Proving Temple's hypothesis for ¹Σ⁺, ³Σ⁺ and ³Π in He₄H⁷⁺ (line, R = 1.25 bohr)

Two electrons move in the continuum around fixed nuclei: He(1), He(2), He(3), He(4) and H lie on a line in that order, with spacing R, where R = 1.25. In atomic units Ĥ = h₁ + h₂ + 1/r₁₂, with h = −∇²/2 − 2/r_He(1) − 2/r_He(2) − 2/r_He(3) − 2/r_He(4) − 1/r_H. Energies omit the nuclear repulsion, 2/1.25 + 3·4/1.25 + 2/2.5 + 2·4/2.5 + 2/3.75 + 4/3.75 + 2/5 = 17.2. The point group is C∞v, of whose rotations about the z axis only multiples of 45° are used to sort the states. In each of the sectors ¹Σ⁺ (totally symmetric), ³Σ⁺ and ³Π (transforming like x), the levels are E₀ ≤ E₁ ≤ …, with each multiplet counted once. How much repulsion must a bound on E₁ keep for Temple's inequality to bound E₀?

Bounds are rounded outwards (lower ones and ρ down, upper ones up). Gaps and widths come from the printed numbers, and the gaps are rounded up.

For a normalized ψ of K symmetrized correlated Gaussians, λ = ⟨Ĥ⟩ is an upper bound and r = (Ĥ − λ)ψ is the residual. If λ < ρ ≤ E₁, then (Ĥ − E₀)(Ĥ − ρ) ≥ 0, which gives Temple's E₀ ≥ λ − ‖r‖²/(ρ − λ). Even with half its kinetic energy, h is certified to stay above −10. So with T the electrons' kinetic energy and any s > 0, Ĥ + c ≥ (T + s)/2 for c = 20 + s/2. Dividing the product by Ĥ + c discounts the residual's short wavelengths, and gives the weighted bound E₀ ≥ λ − μ(ρ + c)/(ρ − λ) for a certified μ ≥ 2⟨r|(T + s)⁻¹|r⟩. Both norms are rounded up far enough to cover the rounding of λ.

The states of h below −2.5 are counted by the eigenvalues above 1 of its Birman–Schwinger kernel. Expanding that in 1425 Sturmians, with a bound on the rest, shows that eigenvalue number 16 is at most 0.984, so there are only 15: 7×σ + 3×π + δ. Gaussian orbitals |i⟩ approximate those, and 4×σ + 3×π more, marked °, allow for correlation. Bounds on their residuals prove h ≥ Σ eᵢ|i⟩⟨i| − 2.5(1 − P), where P projects on all 25. These are the main ones used below, with their radius about the centre of charge, their mean inverse distance from each kind of centre (which shows where they sit) and their e:

orbital | √⟨r²⟩ | ⟨1/r_He(1)⟩ | ⟨1/r_He(2)⟩ | ⟨1/r_He(3)⟩ | ⟨1/r_He(4)⟩ | ⟨1/r_H⟩ | e
1σ | 1.01 | 0.55 | 1.29 | 1.60 | 0.75 | 0.37 | −6.671
2σ | 1.48 | 0.77 | 1.27 | 0.95 | 1.04 | 0.43 | −5.970
3σ | 1.77 | 0.87 | 0.67 | 0.98 | 1.32 | 0.57 | −5.178
4σ | 1.98 | 1.44 | 1.13 | 0.84 | 0.60 | 0.37 | −4.459
1π | 1.5 | 0.46 | 0.73 | 0.82 | 0.56 | 0.35 | −3.884
2π | 2.0 | 0.52 | 0.63 | 0.60 | 0.60 | 0.39 | −3.264
5σ | 2.3 | 0.35 | 0.56 | 0.58 | 0.71 | 0.71 | −3.219
6σ | 2.4 | 0.37 | 0.47 | 0.71 | 0.65 | 0.87 | −3.153
3π | 2.5 | 0.50 | 0.51 | 0.54 | 0.52 | 0.43 | −2.635
8σ° | 1.9 | 1.09 | 0.99 | 0.99 | 0.60 | 0.39 | −2.221
5π° | 2.2 | 0.47 | 0.76 | 0.66 | 0.61 | 0.37 | −1.864

Without repulsion a configuration has its bare energy, the sum of its e. A state with an electron outside P is only known to lie above −6.671 − 2.5 = −9.171, a ceiling on every bound from these orbitals. Bazley's projection restores part of the repulsion: by Cauchy–Schwarz, 1/r₁₂ is at least the operator that is (Q r₁₂ Q)⁻¹ on a set Q of configurations and 0 elsewhere, so that replacement lowers every level. A bound is set either by an eigenvalue of the matrix inside Q or by something left outside. Q starts from the lowest two configurations. Each later step adds the lowest one outside if that holds the bound down, and otherwise the one that gains most at that step. The first few give a certificate: with their bare energies D on a diagonal and a rounded matrix M ≥ Q r₁₂ Q, completing squares in D + M⁻¹ − x leaves as many negative ones as there are eigenvalues below x. That is done with the exact M⁻¹ and shown rounded, without terms under 0.0005, and rounding M and x can leave it a little below the table's row for the same configurations. The conclusions use each table's last row, and not these short certificates. Each table also shows how far below λ the two bounds on E₀ fall with that ρ, rounded up.

¹Σ⁺ has 11·12/2 (σ⊗σ) + 6·7/2 (π⊗π) + 1·2/2 (δ⊗δ) = 88 configurations. With K = 256 (50 s), λ = −12.40650, ‖r‖² = 0.411, s = 5, c = 22.5 and μ = 8.60×10⁻⁵.

added to Q | its bare energy | ρ set by | ρ | ρ − λ | Temple gap | weighted gap
nothing |  | 1σ 2σ | −12.641 | −0.23450 | no bound | no bound
(1σ)² | −6.671 − 6.671 = −13.342 | Q's matrix | −12.554 | −0.14750 | no bound | no bound
1σ 2σ | −6.671 − 5.970 = −12.641 | (2σ)² | −11.940 | 0.46650 | 0.882 | 0.00195
(2σ)² | −5.970 − 5.970 = −11.940 | 1σ 3σ | −11.849 | 0.55750 | 0.738 | 0.00165
1σ 3σ | −6.671 − 5.178 = −11.849 | Q's matrix | −11.812 | 0.59450 | 0.692 | 0.00155
1σ 4σ | −6.671 − 4.459 = −11.130 | Q's matrix | −11.774 | 0.63250 | 0.650 | 0.00146
2σ 3σ | −5.970 − 5.178 = −11.148 | Q's matrix | −11.766 | 0.64050 | 0.642 | 0.00145
all 88 |  | Q's matrix | −11.708 | 0.69850 | 0.589 | 0.00133

In this order it takes two configurations to lift ρ above λ. For the first three, with x = −11.813:

rows of M | rows of M⁻¹, to four decimals | diagonal of D + M⁻¹ − x
1.269  −0.014  −0.398 | 0.8462  0.0049  0.1853 | −0.6828
−0.014  1.207  0.032 | 0.0049  0.8289  −0.0135 | 0.0009
−0.398  0.032  1.817 | 0.1853  −0.0135  0.5912 | 0.4642

The quadratic form is about −0.683(v₁ − 0.007v₂ − 0.271v₃)² + 0.514(v₃ − 0.024v₂)² + 0.0007v₂². Outside Q nothing is below 1σ 3σ at −11.849, so E₁ ≥ −11.849.

³Σ⁺ has 11·10/2 (σ⊗σ) + 6·5/2 (π⊗π) = 70 configurations. With K = 256 (51 s), λ = −12.080077, ‖r‖² = 0.397, s = 5, c = 22.5 and μ = 6.42×10⁻⁵.

added to Q | its bare energy | ρ set by | ρ | ρ − λ | Temple gap | weighted gap
nothing |  | 1σ 3σ | −11.849 | 0.231077 | 1.72 | 0.002960
1σ 2σ | −6.671 − 5.970 = −12.641 | 1σ 3σ | −11.849 | 0.231077 | 1.72 | 0.002960
1σ 3σ | −6.671 − 5.178 = −11.849 | Q's matrix | −11.331 | 0.749077 | 0.530 | 0.000958
2σ 4σ | −5.970 − 4.459 = −10.429 | Q's matrix | −11.314 | 0.766077 | 0.519 | 0.000938
1σ 6σ | −6.671 − 3.153 = −9.824 | Q's matrix | −11.309 | 0.771077 | 0.515 | 0.000932
1σ 5σ | −6.671 − 3.219 = −9.890 | Q's matrix | −11.305 | 0.775077 | 0.513 | 0.000928
2σ 8σ° | −5.970 − 2.221 = −8.191 | Q's matrix | −11.302 | 0.778077 | 0.511 | 0.000924
all 70 |  | Q's matrix | −11.289 | 0.791077 | 0.502 | 0.000910

Dropping the repulsion already gives ρ > λ. For the first three, with x = −11.315:

rows of M | rows of M⁻¹, to four decimals | diagonal of D + M⁻¹ − x
2.002  −0.045  −0.036 | 0.5000  0.0143  0.0111 | −0.8260
−0.045  1.933  −0.457 | 0.0143  0.5444  0.1131 | 0.0104
−0.036  −0.457  2.204 | 0.0111  0.1131  0.4774 | 1.3634

The quadratic form is about 1.363(v₃ + 0.008v₁ + 0.083v₂)² − 0.826(v₁ − 0.016v₂)² + 0.0012v₂². Outside Q nothing is below 2σ 3σ at −11.148, so E₁ ≥ −11.315, against the table's −11.314.

³Π has 11·6 (σ⊗π) + 6·1 (π⊗δ) = 72 configurations. With K = 256 (92 s), λ = −9.92031, ‖r‖² = 0.236, s = 5, c = 22.5 and μ = 0.000119. This ψ also reaches ³Φ, which Bazley's bound puts above −9.171.

added to Q | its bare energy | ρ set by | ρ | ρ − λ | Temple gap | weighted gap
nothing |  | 1σ 2π | −9.935 | −0.01469 | no bound | no bound
1σ 1π | −6.671 − 3.884 = −10.555 | 1σ 2π | −9.935 | −0.01469 | no bound | no bound
1σ 2π | −6.671 − 3.264 = −9.935 | 2σ 1π | −9.854 | 0.06631 | 3.56 | 0.02270
2σ 1π | −5.970 − 3.884 = −9.854 | Q's matrix | −9.479 | 0.44131 | 0.535 | 0.00352
1σ 5π° | −6.671 − 1.864 = −8.535 | Q's matrix | −9.468 | 0.45231 | 0.522 | 0.00343
2σ 3π | −5.970 − 2.635 = −8.605 | Q's matrix | −9.458 | 0.46231 | 0.511 | 0.00336
3σ 2π | −5.178 − 3.264 = −8.442 | Q's matrix | −9.454 | 0.46631 | 0.507 | 0.00333
all 72 |  | Q's matrix | −9.446 | 0.47431 | 0.498 | 0.00328

In this order it takes two configurations to lift ρ above λ. For the first three, with x = −9.48:

rows of M | rows of M⁻¹, to four decimals | diagonal of D + M⁻¹ − x
1.771  −0.010  0.015 | 0.5647  0.0022  −0.0040 | −0.5103
−0.010  2.088  −0.271 | 0.0022  0.4876  0.0670 | 0.0326
0.015  −0.271  1.972 | −0.0040  0.0670  0.5163 | 0.1423

The quadratic form is about −0.510(v₁ − 0.004v₂ + 0.008v₃)² + 0.142(v₃ + 0.470v₂)² + 0.0011v₂². Outside Q nothing is below 1σ 3π at −9.306, so E₁ ≥ −9.48, against the table's −9.479.

Below, E₀ is enclosed by λ and the smallest gap. Separate Ritz calculations bound E₁ from above. The width of E₀'s enclosure is given relative to the ionization energy (the ion's ground energy, from a separate trial function, less this level's upper bound: −6.667 + 12.406 = 5.739 for ¹Σ⁺, −6.667 + 12.080 = 5.413 for ³Σ⁺, −6.667 + 9.920 = 3.253 for ³Π).

sector | leading configurations of E₀ → E₁ (uncertified) | E₀ | width | E₁ | E₁ − E₀
¹Σ⁺ | (1σ)² (91%) → 1σ 2σ (91%) | [−12.40783, −12.40650] | 0.023% | [−11.708, −11.647] | [0.698, 0.761]
³Σ⁺ | 1σ 2σ (98%) → 1σ 3σ (98%) | [−12.080987, −12.080077] | 0.017% | [−11.289, −11.268] | [0.791, 0.813]
³Π | 1σ 1π (97%) → 1σ 2π (77%) | [−9.92359, −9.92031] | 0.10% | [−9.446, −9.426] | [0.474, 0.498]

The second Ritz value of ψ's Gaussians, −9.382 in ³Π, is above E₁ and would be a false ρ. The lowest triplet is ³Σ⁺, as the same methods give ³Π ≥ −9.92359 and at least −9.171 in every other sector.